The low levels of He₂H₃⁶⁺ as a piece of the triangular lattice

Nuclei 1–5, of charges 2, 1, 1, 1, 2, are fixed in the xy plane at (0,0), (1,1), (3,1), (5,1) and (6,0), with x in units of 0.4 and y in units of 0.4√3. An electron in ℝ³, at distances r₁, …, r₅ from them, has H = −½Δ − 2/r₁ − 1/r₂ − 1/r₃ − 1/r₄ − 2/r₅ in atomic units. Which levels lie below −2.76125, and in what order?

Bounds are rounded outwards (lower ones down, upper ones up). Gaps come from the printed bounds.

The point group C₂v makes the sites within {1,5} and {2,4} equivalent. Its 4 symmetry sectors are named here by a function that belongs to each, about the centroid, (s) being the invariant one. The second level of (s) is called 2(s). One s orbital on each of the 5 sites spans 3×(s) and 2×(x), and the 15 p orbitals span 5×(s), 5×(x), 3×(z) and 2×(xz).

The table gives the distances Rᵢⱼ and, from their unrounded values, the potential of the other charges Zⱼ and ⟨H⟩ (rounded up) in each nucleus's own 1s orbital.
site | to 1 | to 2 | to 3 | to 4 | to 5 | Σ Zⱼ/Rᵢⱼ | 1s energy
1 | 0 | 0.8 | 1.39 | 2.12 | 2.4 | 3.28 | −5.13
2 | 0.8 | 0 | 0.8 | 1.6 | 2.12 | 5.32 | −4.34
3 | 1.39 | 0.8 | 0 | 0.8 | 1.39 | 5.39 | −4.54

By Birman–Schwinger, the levels below −(2.35)²/2 are as many as the eigenvalues above 2.35 of Σ ZᵢPᵢₙ/n, where Zᵢ is site i's charge and Pᵢₙ projects on its shell n of Sturmians (hydrogen orbitals with exponent 2.35) in the inner product of −½Δ + 2.76125. Past shell N, replacing 1/n by 0 can only lower that count, and by 1/(N+1) only raise it. The larger count is finite once 7/(N+1) < 2.35, from N = 2 on. Interval arithmetic gives these numbers of levels in each sector, and of states in all:
N | (s) | (x) | (z) | others | states | time
2 | 1–9 | 1–7 | 0–3 | 0–2 | 2–21 | 10 ms
3 | 2–4 | 1–3 | 0–1 | 0–1 | 3–9 | 20 ms
4 | 2–3 | 1–2 | 1 | 0 | 4–6 | 20 ms
6 | 3 | 2 | 1 | 0 | 6 | 40 ms
So exactly 6 states, not counting spin, lie below −2.76125.

Moving the exponent from 2.35 until a count changes encloses each level E.
level | N=4 (80 ms) | N=8 (0.3 s) | N=12 (2.5 s) | functions | last gap/(−E)
1(s) | [−6.03, −5.51] | [−5.876, −5.821] | [−5.863, −5.845] | 931 | 0.3%
2(s) | [−4.42, −3.47] | [−4.12, −3.99] | [−4.086, −4.048] | 931 | 0.9%
3(s) | [−3.32, −2.68] | [−3.216, −3.181] | [−3.2088, −3.2007] | 931 | 0.3%
1(x) | [−5.62, −4.56] | [−5.34, −5.21] | [−5.305, −5.269] | 889 | 0.7%
2(x) | [−3.30, −2.23] | [−2.98, −2.87] | [−2.954, −2.925] | 889 | 1%
1(z) | [−3.29, −3.08] | [−3.2503, −3.2413] | [−3.2488, −3.2472] | 733 | 0.05%
Of 11 pairs of levels in different sectors, these columns order 7, 11 and 11. N = 12 proves 1(s) < 1(x) < 2(s) < 1(z) < 3(s) < 2(x).

The first excitation, to 1(x), costs between 0.540 and 0.594.

With all lengths times 2, N = 12 gives 1(s) in [−3.78, −3.66], 1(x) in [−3.76, −3.62], 2(s) in [−3.134, −3.083], 1(z) in [−2.1708, −2.1670], 3(s) in [−2.287, −2.273] and 2(x) in [−2.668, −2.599]. So on the way 1(z) crosses 3(s), 1(z) crosses 2(x) and 3(s) crosses 2(x).